Free energy of the four-state Potts antiferromagnet on the Union Jack lattice

The infinite Union Jack lattice has sites A and B in each cell (x,y). The bonds are A–A(1,0), A–A(0,1), A–B, A–B(−1,0), A–B(0,−1), A–B(−1,−1) and their translates, where a bare letter means cell 0. Each site has one of the colours a, b, c, d, and δᵢⱼ is 1 for equal colours and 0 otherwise. The Boltzmann weight has a factor (2/5)^δᵢⱼ for each bond. Z sums these weights on a box of N sites with free boundaries. Bound p = lim (ln Z)/N, which is −βf per site.

Bounds are rounded outwards (lower ones down, upper ones up). Gaps and percentages come from the printed numbers.

The best product state found is uniform. By Gibbs–Bogoliubov, p is at least any state's entropy plus its mean log weight, here ln 4 + (3/4) ln(2/5), so p ≥ 0.6990.

Order the sites by y, then x, then letter, and write the weight as a product of one factor W per site, which depends on that site and on a few earlier ones, its shield. Summing over the last site turns its W into a number R(shield), and so on backwards, so each site multiplies Z by between min R and max R. Moving a positive factor from some sites in one W to their translates in another leaves p unchanged, and can make R more even. Each site is numbered 0, and its shield 1, 2, … is the first k of its list, but always includes those before the semicolon, with which it interacts.
A: B(−1,0), A(−1,0), B(0,−1), A(0,−1), B(−1,−1); B(1,−1), A(1,−1), B(2,−1)
B: A; B(−1,0), B(1,−1), A(1,−1), B(0,−1), B(2,−1), A(2,−1), B(−2,0)
Shield states are listed up to permuting the colours.

With nothing moved, only the sites that interact with site 0 matter.
A: W = (2/5)^(δ₀₁ + δ₀₂ + δ₀₃ + δ₀₄ + δ₀₅). The 51 sums run from R(aabcd) = 0.160 + 3×0.400 = 1.360 to R(aaaaa) = 0.010 + 3 = 3.010.
B: W = (2/5)^δ₀₁, and R = 2/5 + 3 = 17/5 always.
Hence, rounding outwards, 1.360 × 17/5 ≤ e^(2p) ≤ 3.011 × 17/5, and 0.765 ≤ p ≤ 1.164.

At k = 1, move factors from 2,5 of A to 0,3 of A; 4,5 of A to 0,1 of A and 1,2 of A to 0,1 of B.
A: W = (2/5)^(δ₀₁ + δ₀₂ + δ₀₃ + δ₀₄ + δ₀₅) · (7/6)^(δ₀₁ + δ₀₃ − δ₂₅ − δ₄₅) · (7/8)^δ₁₂. The 51 sums run from R(aabcd) = 0.1633 + 0.4083 + 2×0.3500 ≈ 1.272 to R(abbba) = 0.1867 + 0.0747 + 2 ≈ 2.261.
B: W = (2/5)^δ₀₁ · (8/7)^δ₀₁, and R = 16/35 + 3 = 121/35 always.
Hence, rounding outwards, 1.271 × 121/35 ≤ e^(2p) ≤ 2.262 × 121/35, and 0.740 ≤ p ≤ 1.029.

Next, arbitrary moved factors are optimized for each side separately, the lower one by a local search. The upper bound is then the Markov entropy decomposition, which replaces the entropy per site by that of a site given its shield. Gaps are relative to Δ = p − 0.6991, the gain over uniformly random states, which is 0.171 at the midpoint of the best bounds.
k | shield states | p ≥ | p ≤ | gap/Δ | time
1 | 52 | 0.765 | 1.020 | 149% | 0.07 s
2 | 53 | 0.771 | 0.952 | 106% | 0.08 s
3 | 56 | 0.789 | 0.952 | 95% | 0.09 s
4 | 66 | 0.813 | 0.952 | 81% | 0.09 s
5 | 102 | 0.830 | 0.912 | 48% | 0.1 s
6 | 374 | 0.840 | 0.910 | 41% | 0.2 s
7 | 1,430 | 0.855 | 0.887 | 19% | 1 s
8 | 5,590 | 0.856 | 0.884 | 16% | 5 s

Adding A(1,−1) for A and A(2,−1) for B at k = 7 divides the gap by 2.2, while adding B(1,−1) for B at k = 3 removes 9.9% of it. The Bethe approximation, 0.8987, lies 8.6% of Δ above the best upper bound. At k = 6, the upper bound is 1.164 with nothing moved, no better with one-site factors, 0.923 with pairs, 0.913 with triples and 0.910 with four-site factors, as with all factors.

The local distribution that attains the k = 8 upper bound has, uncertified, ⟨δᵢⱼ⟩ = 0.127, against 0.250 in the product state. With the weight (2/5)^(δᵢⱼ) changed to w^(δᵢⱼ), the bounds on p are these.
w | product state ≥ | k = 6 ≥ | k = 6 ≤
1/6 | 0.391 | 0.451 | 0.690
1/4 | 0.457 | 0.627 | 0.771
1/3 | 0.570 | 0.754 | 0.850
2/5 | 0.699 | 0.840 | 0.910
1/2 | 0.866 | 0.954 | 0.997
3/5 | 1.003 | 1.054 | 1.079
3/4 | 1.170 | 1.1884 | 1.1971